The 0–0 Franck–Condon factor for ²⁷Al²⁸Si⁻ → ²⁷Al²⁸Si

In the photodetachment of ²⁷Al²⁸Si⁻, each electronic state has a vibrational Hamiltonian H = −B d²/dρ² + V on ρ = r/rₑ > 0, where r is the bond length and z = 1 − 1/ρ. In cm⁻¹, for the reduced mass 13.735 u, without rotation or electron spin:

²⁷Al²⁸Si⁻ (³Π): rₑ = 2.338 Å, B = 0.2245, V = 207000z² − 223000z³ − 447000z⁴ − 388000z⁵ + 10000000z⁶, fitted to CCSD(T)/def2-TZVPPD energies from 2.06 to 2.75 Å.
²⁷Al²⁸Si (⁴Σ⁻): rₑ = 2.427 Å, B = 0.2084, V = 175900z² − 187000z³ − 132000z⁴ − 204000z⁵ + 4500000z⁶, fitted to CCSD(T)/def2-TZVPP energies from 2.15 to 2.90 Å.

Outside those ranges each V is only made to keep a single well. These rounded numbers define the problem. Use energy bounds to enclose q, the squared overlap in r of the two exact ground states. All claims are about this model, not about experiment.

Bounds, including any figure marked "at least", are rounded outwards (lower ones down, upper ones up), with Eckart's ε − L and α rounded up, and β − L down. Percentages, ratios and ⟨V⟩ (as ε less the kinetic energy) come from the printed numbers, but ε − L for several functions does not.

If a trial state has energy ε, and L ≤ E₀ and ε < β ≤ E₁, then Eckart's inequality limits its angle α from the ground state: sin²α ≤ (ε − L)/(β − L), in radians. A better L is Temple's, ε − σ²/(β − ε), where σ² is the energy variance. Kratzer's potential D(z − η)² supplies a first L, and β, through its levels D(1 − η)²(1 − g/n²), with g = D/B and n = v + ½ + √(g + ¼).

For ²⁷Al²⁸Si⁻, V ≥ 155300z² (g = 691760) gives L = 186.6, and V ≥ 156000(z − 0.001)² − 1 gives β = 557.8. The state ρ^956.8 exp(−955ρ) has kinetic energy 0.2245·955²/1912.6 = 107.053 and ⟨V⟩ ≈ 107.795, so ε ≤ 214.848. Then sin²α ≤ 28.3/371.2, and α ≤ 0.280. Its energy variance is 43.22, so Temple's bound is L = 214.721, which gives sin²α ≤ 0.127/343.0 and α ≤ 0.0193. On a grid, uncertified, α = 0.0052.

For ²⁷Al²⁸Si, V ≥ 135570(z − 0.0003)² − 0.06 (g = 650530) gives L = 167.8, and V ≥ 136000(z − 0.0007)² − 1 gives β = 501.9. The state ρ^917.8 exp(−916ρ) has kinetic energy 0.2084·916²/1834.6 = 95.312 and ⟨V⟩ ≈ 95.695, so ε ≤ 191.007. Then sin²α ≤ 23.3/334.1, and α ≤ 0.268. Its energy variance is 34.31, so Temple's bound is L = 190.896, which gives sin²α ≤ 0.111/311.0 and α ≤ 0.0189. On a grid, uncertified, α = 0.0052.

In r the trial states decay as exp(−408.46878r) and exp(−377.42068r), and peak at 2.3424 and 2.4318 Å. With I(n, k) = Γ(n)/kⁿ their overlap is

I(1875.6, 785.88946)/√(I(1914.6, 816.93756)·I(1836.6, 754.84136)) ≈ 0.71972 ≈ cos 0.76740.

Angles between states obey the triangle inequality, so with Temple's bounds the exact states are 0.76740 ± 0.0382 apart, and 0.479 ≤ q ≤ 0.557. The table's later rows mix in neighbouring powers of ρ, equally on both sides, and θ is the angle between the two trial states.

functions | L from | ε − L of ²⁷Al²⁸Si⁻ | α of ²⁷Al²⁸Si⁻ | ε − L of ²⁷Al²⁸Si | α of ²⁷Al²⁸Si | θ | q | width/0.518938 | time
1 | Kratzer | 28.3 | 0.280 | 23.3 | 0.268 | 0.7674 | [0.06, 0.96] | 173% | –
1 | Temple | 0.127 | 0.0193 | 0.111 | 0.0189 | 0.76740 | [0.479, 0.557] | 15% | 6 ms
3 | Temple | 0.126 | 0.0192 | 0.111 | 0.0189 | 0.76725 | [0.480, 0.557] | 15% | 10 ms
5 | Temple | 4.50×10⁻⁵ | 0.000363 | 4.26×10⁻⁵ | 0.000371 | 0.7664720 | [0.5181, 0.5197] | 0.31% | 10 ms
7 | Temple | 4.05×10⁻⁶ | 0.000109 | 1.04×10⁻⁶ | 5.79×10⁻⁵ | 0.7664679 | [0.51875, 0.51910] | 0.067% | 20 ms
9 | Temple | 9.19×10⁻⁹ | 5.18×10⁻⁶ | 1.24×10⁻⁸ | 6.32×10⁻⁶ | 0.76646766 | [0.518914, 0.518938] | 0.0046% | 30 ms

Three functions gain almost nothing over one. From 1 to 9 functions the sum of Temple's two gaps shrinks 1.1×10⁷-fold, but that of the angles, which go as their square roots, only 3300-fold. In the last row ²⁷Al²⁸Si contributes 55% of the total. Harmonic states exp(−a(r − rₑ)²/2), with a₁ = 175.666 and a₂ = 155.971 Å⁻² and centres 0.089 Å apart, would give q = [2√(a₁a₂)/(a₁ + a₂)]·exp(−0.089²a₁a₂/(a₁ + a₂)) ≈ 0.5188320, too low by at least 8.2×10⁻⁵. Since q > ½, no other level of ²⁷Al²⁸Si can take a larger share than v = 0. The nine functions put the zero-point energies in [214.81377, 214.81378] and [190.97698, 190.97699], so it changes by an amount in [−23.83680, −23.83678] cm⁻¹.

Gaps and ratios use the printed bounds unless stated. Intermediate decimals and uncertified values are each rounded from full precision.